Ground-state bootstrap of a soft mode with three components

On the whole of ℝ³, with ħ = 1, H = ½(p_x² + p_y² + p_z²) + V and
  V = 0.5(x² + y² + z²) + 0.5(x² + y² + z²)² − 0.5(x²y² + x²z² + y²z²) + 3xy.
Bound the ground energy E₀ on both sides.

Bounds, including derived ones, are rounded outwards (lower ones down, upper ones up). Widths and growth factors come from the printed numbers, and keep two significant digits.

Expanded, V = 0.5x⁴ + 0.5x²y² + 0.5x²z² + 0.5y⁴ + 0.5y²z² + 0.5z⁴ + 0.5x² + 3xy + 0.5y² + 0.5z². The ground state is invariant under z → −z, (x, y) → (−x, −y) and (x, y) → (y, x). The partial derivatives of V are
  V_x = 2x³ + xy² + xz² + x + 3y
  V_y = x²y + 2y³ + yz² + 3x + y
  V_z = x²z + y²z + 2z³ + z
Stationarity, ⟨[H, O]⟩ = 0, gives
  O = xp_x: ⟨p_x²⟩ = 2⟨x⁴⟩ + ⟨x²y²⟩ + ⟨x²z²⟩ + ⟨x²⟩ + 3⟨xy⟩
  O = zp_z: ⟨p_z²⟩ = ⟨x²z²⟩ + ⟨y²z²⟩ + 2⟨z⁴⟩ + ⟨z²⟩
So E₀ = ⟨ε⟩, with ε = 1.5x⁴ + 1.5x²y² + 1.5x²z² + 1.5y⁴ + 1.5y²z² + 1.5z⁴ + x² + 6xy + y² + z².

Every state has ⟨O†O⟩ ≥ 0, and the ground state also has ⟨O†[H, O]⟩ ≥ 0, as O cannot lower its energy. For O = ∂_x + W, with a polynomial W, these are ⟨P⟩ ≥ 0 and ⟨N⟩ ≥ 0, where
  P = xV_x + W² − W_x, N = ½V_xx − 2WV_x + 0.5|∇W|², and likewise in the other variables.

From below:
  O = ∂_x + 1.5x + y: P₁ = 2x⁴ + x²y² + x²z² + 3.25x² + 6xy + y² − 1.5
  O = ∂_y + x + 1.5y: P₂ = x²y² + 2y⁴ + y²z² + x² + 6xy + 3.25y² − 1.5
  O = ∂_z + 1.7z: P₃ = x²z² + y²z² + 2z⁴ + 3.89z² − 1.7
  ε − 0.5P₁ − 0.5P₂ − 0.5P₃ = 0.5x⁴ + 0.5x²y² + 0.5x²z² + 0.5y⁴ + 0.5y²z² + 0.5z⁴ − 1.125x² − 1.125y² − 0.945z² + 2.35
This equals 1.46 + vᵀGv, where the positive pivots of G's Gaussian elimination show that it is a sum of squares:
  v = (z², y², x², 1), G = [0.5, 0.25, 0.25, −0.4725; 0.25, 0.5, 0.25, −0.5625; 0.25, 0.25, 0.5, −0.5625; −0.4725, −0.5625, −0.5625, 0.89], pivots ≈ 0.50, 0.38, 0.33, 0.018
Hence E₀ ≥ 1.46.

From above:
  O = ∂_x + 2.4x + 0.3y: N₄ = −9.6x⁴ − 1.2x³y − 4.8x²y² − 4.8x²z² − 0.6xy³ − 0.6xyz² − 1.8x² − 15xy − 1.3y² + 0.5z² + 3.425
  O = ∂_y + 0.3x + 2.4y: N₅ = −0.6x³y − 4.8x²y² − 1.2xy³ − 0.6xyz² − 9.6y⁴ − 4.8y²z² − 1.3x² − 15xy − 1.8y² + 0.5z² + 3.425
  O = ∂_z + 2.1z: N₆ = −4.2x²z² − 4.2y²z² − 8.4z⁴ + 0.5x² + 0.5y² − 1.2z² + 2.705
  −ε − 0.19N₄ − 0.19N₅ − 0.24N₆ = 0.324x⁴ + 0.342x³y + 0.324x²y² + 0.42x²z² + 0.342xy³ + 0.228xyz² + 0.324y⁴ + 0.42y²z² + 0.516z⁴ − 0.531x² − 0.3xy − 0.531y² − 0.902z² − 1.9507
This equals −2.48 + vᵀGv:
  v = (z², y², xy, x², 1), G = [0.516, 0.21, 0.114, 0.21, −0.451; 0.21, 0.324, 0.171, 0.05, −0.2655; 0.114, 0.171, 0.224, 0.171, −0.15; 0.21, 0.05, 0.171, 0.324, −0.2655; −0.451, −0.2655, −0.15, −0.2655, 0.5293], pivots ≈ 0.52, 0.24, 0.13, 0.080, 0.014
Hence E₀ ≤ 2.48.

Give weight 1 to x, y and z and weight 2 to each momentum. Both conditions, for all O up to a total weight, and stationarity, for products of two such O, form a semidefinite program in the moments. Its least and greatest ⟨H⟩ bound E₀, and its duals are checked exactly. The width between the bounds is relative to the zero-point energy, E₀ − min V ≈ 2.65.

constraints | free moments | lower | upper | width | seconds
⟨V⟩ with position moments only | 9 | −0.6667 | none | — | 0.05
weight 2, without ⟨O†[H, O]⟩ ≥ 0 | 9 | 1.47 | none | — | 0.06
weight 2 (13 operators) | 9 | 1.47 | 2.42 | 0.36 | 0.1
weight 3 (32 operators) | 22 | 1.9744 | 2.09 | 0.044 | 0.2
weight 4 (71 operators) | 43 | 1.982405 | 1.9849 | 9.4×10⁻⁴ | 0.6
weight 5 (140 operators) | 81 | 1.98247613 | 1.9824847 | 3.2×10⁻⁶ | 3
weight 6 (259 operators) | 137 | 1.98247649 | 1.98247652 | 1.1×10⁻⁸ | 19

Trial states give E₀ ≤ 2.22 (Hartree product) and E₀ ≤ 1.98247651 (24 oscillator states a variable). The bootstrap's upper bound passes the first at weight 3.

With constraints left out at weight 4, each bound's distance from the opposite end of the best interval, [1.98247649, 1.98247651], grows by the factor in brackets:

restriction | lower | upper
momenta appear in no product | 1.968 (×200) | 2.34 (×150)
no product of two momenta | 1.98190 (×8.1) | 1.9866 (×1.7)
no O above weight 2 mixes variables | 1.932 (×710) | 2.12 (×57)
⟨O†O⟩ only to weight 3 | 1.9794 (×43) | 2.029 (×19)
no O of weight 4 acts on x or y | 1.9749 (×110) | 2.082 (×41)

The same constraints bound other means. The further columns are uncertified.

mean of | certified at weight 4 | a loose optimum at weight 2, without ⟨O†[H, O]⟩ ≥ 0 | Hartree product state
x² | [0.3852, 0.3879] | 0.64 | 0.28
z² | [0.27618, 0.27658] | 0.30 | 0.28
xy | [−0.1906, −0.1877] | −0.44 | 0 within 10⁻⁴
y²z² | [0.10131, 0.10211] | 0.19 | 0.080
x⁴ | [0.3872, 0.3904] | 0.41 | 0.22
p_x² | [0.8789, 0.8815] | 0.74 | 0.89

The covariance of x and y is in [−0.1906, −0.1877], so they are anticorrelated. The variance of z is at least 0.276, so the dipole sum rule makes its polarizability at least 4 × 0.276² ≥ 0.304. The harmonic approximation min V + ½Σω, with min V ≈ −0.667 and ω ≈ 1.53, 2, 2.71, gives 2.453, which is provably too high.